Free energy of a spin-1/2 Heisenberg cluster on a prism over a 5-gon

Quantum spins a, b, c, d, e, f, g, h, i, j of size 1/2 have H = ΣJ S·S′ = a·b + a·f + b·c + b·g + c·d + c·h + d·e + d·i + e·j + f·g + g·h + h·i + i·j + 3 (a·e + f·j). With ħ and Boltzmann's constant 1, bound F = −T ln Z at T = 1.

Bounds are rounded outwards (lower ones down, upper ones up), and the gaps between them come from the printed numbers.

There are 2¹⁰ = 1024 states. With X = S(S + 1) = 3/4, the means mₙ of Hⁿ over them are m₁ = 0, m₂ = ΣJ²XX′/3 = (13×(3/4)² + 2×9×(3/4)²)/3 = 93/16 and, with no triangles, m₃ = −ΣJ³XX′/6 = −(13×(3/4)² + 2×27×(3/4)²)/6 = −201/32. Exact integer traces give the next ones as 23577/256, −70635/256, 9926037/4096, −94091487/8192.

Adding angular momenta, b·(a + c + g) ≥ −5/4, 3 a·e ≥ −9/4, f·(a + g) ≥ −1, d·(c + e + i) ≥ −5/4, h·(c + g + i) ≥ −5/4, j·(e + i) ≥ −1 and 3 f·j ≥ −9/4, so H ≥ −41/4. Parallel spins give the ceiling 19/4.

Z/1024 is the mean over the spectrum of φ(x) = exp(−x), whose derivatives alternate in sign. A Gauss, Radau or Lobatto rule replaces the spectrum by a few weighted nodes with the same first K moments. It fixes none, one or both of those two ends as nodes, and the others are the roots of an orthogonal polynomial. By Hermite's remainder it overestimates Z if it has a node at −41/4, and otherwise underestimates it.
K = 2: Radau gives (93/1774) φ(−41/4) + 0.9476 φ(93/164) ≈ 1483 + 1, so F ≥ −14.234.
   Radau gives (361/454) φ(−93/76) + (93/454) φ(19/4) ≈ 2.703 + 0.002, so F ≤ −7.926.
K = 3: Lobatto gives 0.020493 φ(−41/4) + 0.8305 φ(−411/686) + 0.1490 φ(19/4) ≈ 579.6 + 1.5 + 0.001, so F ≥ −13.297.
   Gauss, from the roots of 496x² + 536x − 2883, gives 0.3907 φ(−3.011) + 0.6093 φ(1.930) ≈ 7.934 + 0.088, so F ≤ −9.013.
K = 4: Radau, from the roots of 349872x² + 17552x − 1829181, gives 0.005884 φ(−41/4) + 0.4784 φ(−2.312) + 0.5157 φ(2.262) ≈ 166.4 + 4.8 + 0.1, so F ≥ −12.075.
   Radau, from the roots of 86832x² + 260912x − 300261, gives 0.2428 φ(−3.893) + 0.6867 φ(0.8882) + 0.07054 φ(19/4) ≈ 11.91 + 0.28 + 0.0006, so F ≤ −9.432.
K = 5: Lobatto, from the roots of x² + 1.9108x − 4.1134, gives 0.0026593 φ(−41/4) + 0.3217 φ(−3.197) + 0.6218 φ(1.287) + 0.05387 φ(19/4) ≈ 75.21 + 7.87 + 0.17 + 0.0005, so F ≥ −11.354.
   Gauss, from the roots of x³ + 2.7149x² − 12.911x − 9.4990, gives 0.11623 φ(−4.9394) + 0.5569 φ(−0.6654) + 0.3269 φ(2.890) ≈ 16.24 + 1.08 + 0.02, so F ≤ −9.784.
K = 6: Radau, from the roots of x³ + 1.32076x² − 12.9809x − 2.21032, gives 0.001009 φ(−41/4) + 0.17179 φ(−4.2516) + 0.5579 φ(−0.1678) + 0.2693 φ(3.099) ≈ 28.54 + 12.06 + 0.66 + 0.01, so F ≥ −10.652.
   Radau, from the roots of x³ + 5.0859x² − 5.7866x − 17.698, gives 0.068876 φ(−5.554) + 0.44368 φ(−1.566) + 0.45586 φ(2.034) + 0.031587 φ(19/4) ≈ 17.79 + 2.12 + 0.06 + 0.0003, so F ≤ −9.925.

Twenty traces took 0.5 s. Gaps are relative to −T ln 1024 − F, which is 3.12 at the last row's midpoint, and some odd K are skipped.
K | F ≥ | F ≤ | gap
6 | −10.652 | −9.925 | 23%
7 | −10.298 | −10.000 | 9.6%
8 | −10.135 | −10.032 | 3.3%
9 | −10.074 | −10.043 | 0.99%
10 | −10.0567 | −10.0477 | 0.29%
12 | −10.04982 | −10.04924 | 0.019%
14 | −10.049382 | −10.049354 | 0.00090%
16 | −10.04936030 | −10.04935937 | 3.0×10⁻⁵%
For the lower bound at K = 6, the bond-by-bond floor −57/4 gives −12.129, and the floor −7.95 from a certified diagonalization gives −10.231.

The susceptibility has χT = tr M²e^(−H/T)/Z, with M = ΣSᶻ. The same rules bound that trace, on the spectrum weighted by M², and it is divided by the opposite bound on Z. The mean of M² over all states is ΣX/3 = 5/2, that of M²H is (2/9)ΣJXX′ = 19/8, and higher powers of H give 495/32, 3013/128, 106369/512, 492159/2048. With K = 12:
T | F ≥ | F ≤ | χT ≥ | χT ≤
4 | −28.509 | −28.508 | 1.941 | 1.942
2 | −15.487 | −15.486 | 1.478 | 1.479
1 | −10.050 | −10.049 | 0.876 | 0.878
1/2 | −8.46 | −8.31 | 0.29 | 0.56
1/4 | −9.11 | −7.83 | 0.0005 | no useful bound